Consistent marginals for the spin-1 compass–Heisenberg J₁–J₂ chain with single-ion anisotropy

Each site n ∈ ℤ has a spin Sₙ of length 1 (ħ = 1), and

H = Σₙ [Sₙ·Sₙ₊₁ + SˣₙSˣₙ₊₁ + 0.5 Sₙ·Sₙ₊₂ + SᶻₙSᶻₙ₊₂ + (Sᶻₙ)²].

Bound the ground-state energy per site, e, by requiring a cluster's density matrix to look translation invariant.

Gaps and percentages come from the printed, rounded numbers, unless stated otherwise.

On S₁S₂S₃, sharing each term equally among its copies gives

K = (1/2) (S₁·S₂ + S₂·S₃ + Sˣ₁Sˣ₂ + Sˣ₂Sˣ₃ + S₁·S₃) + Sᶻ₁Sᶻ₃ + (1/3) [(Sᶻ₁)² + (Sᶻ₂)² + (Sᶻ₃)²],

whose translates add up to H. The sectors of K begin at −1.347 for even parity of the number of steps down from all spins up and −1.706 for odd. The lowest is a root of 216λ³ + 108λ² − 378λ + 113. So e ≥ −1.706 (bounds are verified and rounded outwards). Averaged over translations, the true state has the same reduced density matrix (marginal) on S₁S₂ and S₂S₃, and minimizing ⟨K⟩ under that condition raises the bound to −1.50001. To see what matters, each row below requires one more operator to have the same mean on all its copies in the cluster. Each was picked for its gain and simplicity, from up to 13 tried at that step. Any last rows that gained almost nothing are left out.

operator | copies' means in the previous optimal density matrix | e ≥ | part of the full gain so far
(Sᶻₙ)² | 0.81, 0.38, 0.81 | −1.525 | 88%
(Sˣₙ)² | 0.64, 0.77, 0.64 | −1.501 | 99.5%

The multipliers of these conditions add terms that cancel between translates. Rounded, they give the certificate

K′ = 0.5 S₁·S₂ + 0.5 S₂·S₃ + 0.5 Sˣ₁Sˣ₂ + 0.5 Sˣ₂Sˣ₃ + 0.5 S₁·S₃ + Sᶻ₁Sᶻ₃ + 0.6 (Sᶻ₁)² − 0.2 (Sᶻ₂)² + 0.6 (Sᶻ₃)² − 0.2 (Sˣ₁)² + 0.4 (Sˣ₂)² − 0.2 (Sˣ₃)².

The sectors of K′ begin at −1.377 for even parity and −1.503 for odd. The lowest is a root of 200λ³ + 100λ² − 302λ − 1. So e ≥ −1.503. The last row's −1.501 uses the multipliers before rounding, and the full −1.50001 uses all the conditions, in separate certificates.

On S₁…S₄, equal shares give −1.548, and equal marginals on S₁S₂S₃ and S₂S₃S₄ give −1.280.

operator | copies' means in the previous optimal density matrix | e ≥ | part of the full gain so far | lost if only this row is dropped (from unrounded values)
Sₙ·Sₙ₊₁ | −1.72, 0.61, −1.72 | −1.330 | 81% | under 0.1%
(Sᶻₙ)² | 0.32, 0.49, 0.49, 0.32 | −1.310 | 89% | 10%
SᶻₙSᶻₙ₊₁ | −0.216, −0.143, −0.216 | −1.294 | 95% | 1%
SᶻₙSᶻₙ₊₁(Sˣₙ₊₂)² | −0.181, −0.144 | −1.290 | 96% | 2%
(Sˣₙ)²(Sˣₙ₊₁)² | 0.816, 0.793, 0.816 | −1.288 | 97% | 0.9%

Rounded, the multipliers of these conditions give

K″ = 0.3 S₁·S₂ + 0.4 S₂·S₃ + 0.3 S₃·S₄ + 0.3 Sˣ₁Sˣ₂ + 0.4 Sˣ₂Sˣ₃ + 0.3 Sˣ₃Sˣ₄ + 0.25 S₁·S₃ + 0.25 S₂·S₄ + 0.5 Sᶻ₁Sᶻ₃ + 0.5 Sᶻ₂Sᶻ₄ + 0.1 (Sᶻ₁)² + 0.4 (Sᶻ₂)² + 0.4 (Sᶻ₃)² + 0.1 (Sᶻ₄)² + 0.2 Sᶻ₂Sᶻ₃ − 0.2 Sᶻ₃Sᶻ₄ − 0.2 Sᶻ₁Sᶻ₂(Sˣ₃)² + 0.2 Sᶻ₂Sᶻ₃(Sˣ₄)² + 0.1 (Sˣ₁)²(Sˣ₂)² − 0.2 (Sˣ₂)²(Sˣ₃)² + 0.1 (Sˣ₃)²(Sˣ₄)².

The sectors of K″ begin at −1.294 for even parity and −1.299 for odd. So e ≥ −1.299. The last row's −1.288 uses the multipliers before rounding, and the full −1.280 uses all the conditions, in separate certificates.

Matrix-product states of bond dimension χ give e ≤ −1.206 (χ = 2), −1.232 (χ = 4) and −1.236 (χ = 8 to 32). The best product state found has −1.042, so the correlation energy is about 0.194. The table's three lower bounds impose no condition, equal means for the terms of H, and equal marginals. The gap from the third to −1.236 is given relative to the correlation energy.

cluster | states | no condition | terms of H | marginals | gap | time
S₁S₂S₃ | 27 | −1.706 | −1.525 | −1.50001 | 136% | 0.3 s
S₁…S₄ | 81 | −1.548 | −1.306 | −1.280 | 23% | 0.05 s
S₁…S₅ | 243 | −1.345 | −1.280 | −1.278 | 22% | 1 s

Hence −1.278 ≤ e ≤ −1.236. The lower bound comes from the marginals on S₁…S₅, by a separate certificate that is not printed. On S₁…S₅, operators outside H close 5% of the gap left at −1.280.

uncertified mean | optimum on 3 spins | on 5 | trial state
Sₙ·Sₙ₊₁ | −1.000 | −1.210 | −1.215
SˣₙSˣₙ₊₁ | −0.333 | −0.789 | −0.851
Sₙ·Sₙ₊₂ | −1.000 | 0.705 | 0.852
SᶻₙSᶻₙ₊₂ | −0.333 | −0.124 | −0.055
(Sᶻₙ)² | 0.667 | 0.493 | 0.458
(Sˣₙ)² | 0.667 | 0.890 | 0.926

The optimum has entropy under 0.01 bits on S₁S₂S₃ but 1.58 on S₁S₂, a drop that no translation-invariant state can have. On S₁…S₅ the drop is 1.4 bits.

With coefficient g on O = (Sᶻₙ)², equal marginals within S₁…S₄ and freshly optimized trial states with χ ≤ 16 give:

g | e ≥ | e ≤ | product state | gap | ⟨O⟩ at the optimum | in the trial state
0.25 | −1.677 | −1.609 | −1.378 | 29% | 0.570 | 0.534
0.5 | −1.539 | −1.479 | −1.260 | 27% | 0.541 | 0.510
1 | −1.280 | −1.236 | −1.042 | 23% | 0.489 | 0.458
1.5 | −1.062 | −1.023 | −0.844 | 22% | 0.385 | 0.390
2 | −0.894 | −0.856 | −0.667 | 20% | 0.292 | 0.269